Ground state of a quantum tree with five Dirichlet ends

The wires are DO of length 1; AC, CF, EH, AO, EO, FO of length 2; AB, CD, DE, FG, CO of length 3. On each, the Hamiltonian is −d²/dx². At an end marked O, ψ = 0. At the vertices A to H, ψ is continuous and its outgoing slopes add up to zero. Bound the lowest level λ₁.

Bounds are rounded outwards (lower ones down, upper ones up), and the tabulated energies are rounded up. Gaps come from the printed bounds.

The total length is 28, and cutting AB, EH or FG would isolate a part from O, so rearrangement onto an interval with one free end gives λ₁ ≥ π²/3136 ≥ 0.00314.

The torsion function w solves −w″ = 1. Its vertex values, named after the vertices, obey Σ(own − neighbour's)/ℓ = Σℓ/2, summed over a vertex's wires, of lengths ℓ:

8A − 2B − 3C = 21
−2A + 2B = 9
−3A + 10C − 2D − 3F = 30
−2C + 10D − 2E = 21
−2D + 8E − 3H = 21
−3C + 8F − 2G = 21
−2F + 2G = 9
−E + H = 2

So (A, B, C, D, E, F, G, H) = (3049, 4408, 3078, 1713, 2316, 3049, 4408, 2920)/302.

wire | ℓ | w, with x from the first end | maximum | ∫w | ∫w²
AB | 3 | 3049/302 + 3x − x²/2 | 14.596 at B | 39.288 | 519.9
AC | 2 | 3049/302 + 633x/604 − x²/2 | 10.65 at x = 633/604 | 20.955 | 219.6
CD | 3 | 1539/151 − x/151 − x²/2 | 10.19 at C | 26.046 | 231.6
CF | 2 | 1539/151 + 575x/604 − x²/2 | 10.65 at x = 575/604 | 20.955 | 219.6
DE | 3 | 1713/302 + 327x/151 − x²/2 | 8.017 at x = 327/151 | 22.262 | 166.5
EH | 2 | 1158/151 + 2x − x²/2 | 9.669 at H | 18.004 | 162.8
FG | 3 | 3049/302 + 3x − x²/2 | 14.596 at G | 39.288 | 519.9
AO | 2 | 3049/302 − 2445x/604 − x²/2 | 10.10 at A | 10.763 | 75.0
CO | 3 | 1539/151 − 573x/302 − x²/2 | 10.19 at C | 17.538 | 128.8
DO | 1 | 1713/302 − 781x/151 − x²/2 | 5.672 at D | 2.919 | 11.2
EO | 2 | 1158/151 − 428x/151 − x²/2 | 7.669 at E | 8.336 | 44.6
FO | 2 | 3049/302 − 2445x/604 − x²/2 | 10.10 at F | 10.763 | 75.0

For a positive function, the least value of −w″/w is a lower bound (Barta), so λ₁ ≥ 1/max w ≥ 0.06851. As a trial state, w gives λ₁ ≤ ∫w/∫w² ≈ 237.12/2374.5, at most 0.09987.

Grounding one more vertex (ψ = 0 there) gives a lowest level of at most λ₂. The new torsion function peaks at 12.72 for A, 13.81 for B, 19/2 for C, 193/14 for D, 158/11 for E, 12.72 for F, 13.81 for G and 362/25 for H. With C grounded it has A = 5, B = 19/2, D = 159/46, E = 156/23, F = 5, G = 19/2, H = 202/23 and peaks at B and at G, so Barta gives λ₂ ≥ 0.105.

The energy of w is 237.12/2374.5 ≈ 0.09986, and its variance is 28/2374.5 − 0.09986² ≈ 0.00182. Temple's bound is 0.09986 − 0.00182/(0.105 − 0.09986), which leaves nothing. Each further step solves −v″ = w and replaces w by v. The table gives its energy and variance, and Temple's bound both with λ₂ ≥ 0.105 and with λ₂ ≥ 0.142, which an exact count of levels proves.

step | upper | variance | lower, with 0.105 | with 0.142 | smaller gap/upper | time so far
1 | 0.09987 | 0.00182 | no bound | 0.05667 | 43% | <1 ms
2 | 0.095601 | 0.0001294 | 0.08183 | 0.09281 | 2.9% | 2 ms
3 | 0.09441 | 4.133×10⁻⁵ | 0.09050 | 0.09354 | 0.92% | 3 ms
4 | 0.09400 | 1.45×10⁻⁵ | 0.09268 | 0.09369 | 0.33% | 5 ms

With the bound on λ₂ at 1.51 times the last energy, this converges slowly. On a wire of length ℓ, a solution of energy k² is fixed by its end values, which allows an exact count. The number of levels below k² is Σ⌊kℓ/π⌋ plus the number of negative Gaussian pivots of the vertex matrix with diagonal Σ cot kℓ and off-diagonals −1/sin kℓ.

Here every kℓ is below π, so only the pivots count.

k | pivots, A to H | count
0.3062 | 3.61, 0.325, 2.41, 4.03, 3.22, 2.12, 0.018, 0.0066 | 0
0.3063 | 3.61, 0.325, 2.40, 4.03, 3.22, 2.12, 0.016, −0.036 | 1

The count alone gives 0.093758 ≤ λ₁ ≤ 0.093820.